Casimir inequalities for a spin-(½, 1, 1, 1, ½) Heisenberg strip with five sites, one triangle and one pendant spin per cell

Each cell n ∈ ℤ has spins aₙ, bₙ, cₙ, dₙ and fₙ of lengths ½, 1, 1, 1 and ½ (ħ = 1), and

H = Σₙ [aₙ·bₙ + bₙ·cₙ + aₙ·cₙ + cₙ·dₙ + dₙ·aₙ₊₁ + dₙ·fₙ].

Bound the ground-state energy per cell, e, in exact rationals by adding angular momenta.

Bounds and percentage ranges are rounded outwards (lower ends down, upper ends up), but a fraction's decimal after ≈ is rounded to the nearest. The gap and percentages come from the printed bounds.

Averaged over n, let x = ⟨aₙ·bₙ⟩, y = ⟨bₙ·cₙ⟩, z = ⟨aₙ·cₙ⟩, u = ⟨cₙ·dₙ⟩, v = ⟨dₙ·aₙ₊₁⟩ and w = ⟨dₙ·fₙ⟩, so that e = x + y + z + u + v + w. A block here is two groups of spins, with one coupling inside each and one between them. The pairs in a group of total length A add up to [A(A + 1) − Σs(s + 1)]/2, and groups of lengths A ≥ B have a scalar product in [−B(A + 1), AB]. A block's lowest level is a linear inequality on the means, and a linear program combines these.

Single bonds give x ≥ −1, y ≥ −2, z ≥ −1, u ≥ −2, v ≥ −1 and w ≥ −1, so e ≥ −1 − 2 − 1 − 2 − 1 − 1 = −8.

Blocks of three spins:
- (a₁ + b₁ + c₁)² ≥ 3/4 (spin ½ or more) puts its three pairs' sum at or above (3/4 − 3/4 − 2×2)/2, so x + y + z ≥ −2 (the last optimum had −4).
- d₁·(c₁ + f₁) ≥ −1×(3/2 + 1), so u + w ≥ −5/2 (was −3).
Then e = (x + y + z) + (u + w) + v ≥ −2 − 5/2 − 1 = −11/2 = −5.5. An optimal point is x = −1/2, y = −3/2, z = 0, u = −3/2, v = −1, w = −1.

Blocks of four spins:
- d₁·(c₁ + f₁ + a₂) ≥ −1×(2 + 1), so u + v + w ≥ −3 (was −7/2).
Then e = (x + y + z) + (u + v + w) ≥ −2 − 3 = −5. An optimal point is x = −1/2, y = −1, z = −1/2, u = −2, v = −1/2, w = −1/2. Such blocks of five or six gain nothing in x, y, z, u, v and w alone.

All two-group blocks of up to six among seven consecutive spins (ordered a₁, b₁, c₁, d₁, f₁, a₂, …), with 30 unknowns, stay at −5.

From above, take products of blocks in which two groups at full length are coupled to their least total spin. The projection theorem gives the moments, and a bond between blocks has their product. Periods of 1 and 2 cells were searched.
- Single spins, repeated every cell: point a₁, c₁, f₁ up and b₁, d₁ down. Then x = −1/2, y = −1, z = 1/2, u = −1, v = −1/2 and w = −1/2, so e ≤ −3.
- Pairs, repeated every cell: couple b₁ with c₁ to a singlet, so that ⟨b₁·c₁⟩ = −2; couple d₁ with f₁ to total spin ½, pointing down, so that ⟨d₁·f₁⟩ = −1, ⟨dᶻ₁⟩ = −2/3 and ⟨fᶻ₁⟩ = 1/6; point a₁ up. Then x = 0, y = −2, z = 0, u = 0, v = −1/3 and w = −1, so e ≤ −10/3 ≈ −3.3333.
- Up to five spins, repeated every cell: couple b₁ + d₁ (spin 2) with c₁ + f₁ + a₂ (spin 2) to a singlet, so that, for example, ⟨b₁·c₁⟩ = −3/2 and ⟨b₁·f₁⟩ = −3/4. Then x = 0, y = −3/2, z = 0, u = −3/2, v = −3/4 and w = −3/4, so e ≤ −9/2 = −4.5.

Numerically, locally translation-invariant density matrices on 9 spins certify e ≥ −4.757 (2 s for the best cluster tried), and a matrix-product state of bond dimension 32 certifies e ≤ −4.725 (1 s). The gap between the rational bounds −5 and −9/2 is 0.500, about 11% of |e| ≈ 4.725. By the numerical bounds, the rational lower bound's own error is 48 to 55% of that gap.

The matrix-product state has x = −0.699, y = −1.399, z = 0.237, u = −1.374, v = −0.626 and w = −0.864 (uncertified). Its excess over −5 is the sum of each inequality's slack times its multiplier:

inequality | slack | multiplier | product
x + y + z ≥ −2 | 0.139 | 1 | 0.139
u + v + w ≥ −3 | 0.136 | 1 | 0.136

These products, from the rounded means, add up to 0.275.

With coupling J on the w bonds, e = x + y + z + u + v + Jw. Other blocks then matter too:
- d₁·(c₁ + a₂) ≥ −1×(3/2 + 1), so u + v ≥ −5/2.

J | optimal x, y, z, u, v, w | e ≥
0 to 1 | −1/2, −1, −1/2, −2, −1/2, −1/2 | −9/2 − (1/2)J
1 to 4 | 0, −1, −1, −3/2, −1/2, −1 | −4 − J